Onsager's bound for 13 ions in a quartic trap

13 classical point ions move in three dimensions, each of charge q = 1. A pair at distance r has the energy qq′/r, and the trap gives each particle ρ⁴/4, where ρ is its distance from the centre. Enclose the lowest energy E₀.

Bounds are rounded outwards (lower ones down, upper ones up). Gaps come from the printed bounds.

Onsager's idea is to smear each charge over a ball of radius a. By Newton's theorem that can only lower the repulsions, and it adds the self-energy 3q²/(5a). The result is a charged fluid, whose energy is convex in its density, so it can't lie below the fluid's equilibrium.

Averaging over the ball takes ρ² to ρ² + (3/5)a² and ρ⁴ to ρ⁴ + 2a²ρ² + (3/7)a⁴. With a = 0.69 (the best in a scan by steps of 0.01), a ball in the well W = ρ⁴/4 − 0.4761ρ²/2 thus has the true trap energy minus 0.043715. In equilibrium Gauss's law puts the charge y = ρ²W′ = ρ⁵ − 0.4761ρ³ within ρ, so the fluid runs from ρ = 0.69 to R = 1.72923, where y = 13. Its energy ∫ (y/ρ + W) dy is the rise of 0.694444ρ⁹ − 0.765161ρ⁷ + 0.204004ρ⁵ between them, which is 63.786 with the unrounded edges and coefficients. Correcting 13 trap energies, and removing 13 self-energies of 0.86957, gives E₀ ≥ 53.04. These other radii do worse:
a | coefficient of ρ²/2 | inner edge | outer edge | self-energy | lower bound
0.39 | −0.1521 | 0.39 | 1.689 | 1.5385 | 48.3
0.49 | −0.2401 | 0.49 | 1.7 | 1.2245 | 51.3
0.59 | −0.3481 | 0.59 | 1.713 | 1.0169 | 52.6
0.79 | −0.6241 | 0.79 | 1.748 | 0.7595 | 52.7
0.89 | −0.7921 | 0.89 | 1.77 | 0.6742 | 51.9
1.09 | −1.1881 | 1.09 | 1.824 | 0.5505 | 49.1

The best of 300 numerical descents gives 53.04 ≤ E₀ ≤ 54.39. Its particles lie at these ρ:
fluid | crystal | 2a | median distance to the nearest particle
0.69–1.73 | 13 at 1.35–1.36 | 1.38 | 1.25

Overlapping balls account for 0.2% of the gap (uncertified, from unrounded values): 17 pairs within 1.38, the closest at 1.20. The rest is the smeared crystal's energy above the fluid's. Relative to the correlation energy, 15.87, by which the crystal undercuts the 70.26 of a fluid in the true trap, the gap is 8.5%.